The occupation of 6b₂ in bicyclo[1.1.1]pentane from density matrices under an energy cap

Bicyclo[1.1.1]pentane, C₅H₈, has the SMILES C1C2CC1C2, whose order numbers its heavy atoms. The conformer taken has these (x, y, z) in Å and their images under x → −x and y → −y: C1 (0, 0, 1.24), C2 (0.94, 0, 0), C3 (0, 1.07, −0.62), H on C1 (0, 0.90, 1.86), H on C2 (2.03, 0, 0), H on C3 (0, 2.06, −0.15), H on C3 (0, 1.16, −1.71). Ĥ is the Coulomb Hamiltonian of 6 electrons (32 more are frozen) in 8 orbitals: 9a₁² 5b₂² 4b₁² of Hartree–Fock (RHF) in cc-pVDZ, and the span of their 5 most occupied MP2 natural virtuals. Its rounded integrals define a finite-basis problem, not the continuum one. Energies are in mEh, with totals counted from E(RHF) = −193.919 Eh. The Fock levels are 9a₁ −446 (31% on H), 5b₂ −445 (31% on H), 4b₁ −433 (30% on H), 6b₂ 572, 10a₁ 574, 5b₁ 574, 6b₁ 586 and 11a₁ 800. Percentages are uncertified weights of orbitals on atoms (all H together) and, below, of vectors in excitations i → a of the RHF determinant (only the largest are listed).

ψ is the lowest of 326 ¹A₁ states (in C₂v), and A is the occupation of 6b₂, the number of electrons in that orbital. Operators are projected on these states. Enclose ⟨A⟩ in ψ by semidefinite programs over the 337 elements of the one- and two-electron density matrices, given the electron number N, the spin S and an upper bound U on the energy. Bounds are rounded outwards. Widths are taken from the printed bounds; other table entries, intermediate steps and diagnostics use unrounded values.

The one-electron matrix of A has the rounded eigenvalues 0 (×7), 1. Filling the unrounded ones from either end with 3 pairs gives A₋ = 0 ≤ A ≤ A₊ = 2. Every state has ⟨O†O⟩ ≥ 0 for O ~ aa (D), a†a† (Q) and a†a (G), and ⟨O†O + OO†⟩ ≥ 0 for aaa (T1) and a†aa (T2). For O ~ a†a that keep its spin and spatial symmetry, the eigenstate ψ also obeys 7 Brillouin equations ⟨[Ĥ, O]⟩ = 0 (B) and, being the lowest, stability, ⟨[O†, [Ĥ, O]]⟩ ≥ 0 (St). So ⟨A⟩ lies between the extremes of A over all density matrices that pass these tests and have ⟨Ĥ⟩ ≤ U; no gap is needed. With U = −13.15, from full CI, verified dual solutions give these intervals, whose widths are in units of 0.00390, the distance from RHF's 0 to the uncertified true 0.00390:
conditions | largest block | seconds | energy ≥ | ⟨A⟩ | width
D and occupations ≤ 2 | 15 | 0.40 | −121 | [A₋, 0.21] | 54
DQ | 15 | 0.47 | −45 | [A₋, 0.076] | 19
DQG | 22 | 1.1 | −14.7 | [0.000, 0.012] | 3.1
DQG + B | 22 | 1.1 | −14.7 | [0.000, 0.012] | 3.1
DQG + T1 + T2 | 144 | 31 | −13.167 | [0.0033, 0.0045] | 0.31
DQG + T1 + T2 + B | 144 | 33 | −13.167 | [0.0033, 0.0045] | 0.31

B removes under 3% of the DQG width. It cannot raise the energy bound, since the relaxed set is closed under orbital rotations. T1 and T2 take the distance from that bound to U from 1.55 to 0.017, for which a square-root law predicts a width of 0.012×√(0.017/1.55) ≈ 0.0013; it is 0.0012. Keeping occupations between 0 and 2, DQG + B gives [A₋, 0.026] without D, [0.000, 0.014] without Q and [A₋, 0.076] without G.

On states of this N and S, with the squares O†O sorted by O's spin, the DQG certificates read, with rounded multipliers, A − 0.000 ⪰ 0.000630(U − Ĥ) + squares, whose mean in ψ includes 38% from singlet G, 34% from triplet G and 12% from singlet D; and 0.012 − A ⪰ 0.00306(U − Ĥ) + squares, whose mean in ψ includes 40% from singlet G, 22% from triplet G and 19% from singlet D. DQG's extreme one-electron density matrices (uncertified) differ most in:
element | of A | at the minimum | in ψ | at the maximum
6b₂ | 1 | 0.001 | 0.004 | 0.011
5b₂–6b₂ | 0 | 0.001 | 0.003 | 0.011
5b₂ | 0 | 1.998 | 1.996 | 1.989
9a₁ | 0 | 1.995 | 1.994 | 1.992
The minimum has |⟨[Ĥ, O]⟩| = 3.0 for the rotation of 5b₂ into 6b₂, and a violated doublet T2 condition, led by a†(10a₁) a(11a₁) a(4b₁). The maximum has |⟨[Ĥ, O]⟩| = 7.0 for the rotation of 5b₂ into 6b₂, and a violated doublet T2 condition, led by a†(6b₂) a(4b₁) a(11a₁).

Looser caps give these intervals, beside the extremes over genuine states under the same cap:
cap U | all ¹A₁ states (uncertified) | DQG | DQG + B | DQG + B + St
none | – | [A₋, A₊] | [A₋, A₊] | [A₋, A₊]
0 (RHF) | [0.000, 0.037] | [A₋, 0.040] | [A₋, 0.040] | [A₋, 0.040]
−13.0 (CISD) | [0.0024, 0.0058] | [0.000, 0.012] | [0.000, 0.012] | [0.000, 0.012]
−13.15 (full CI) | [0.00349, 0.00433] | [0.000, 0.012] | [0.000, 0.012] | [0.000, 0.012]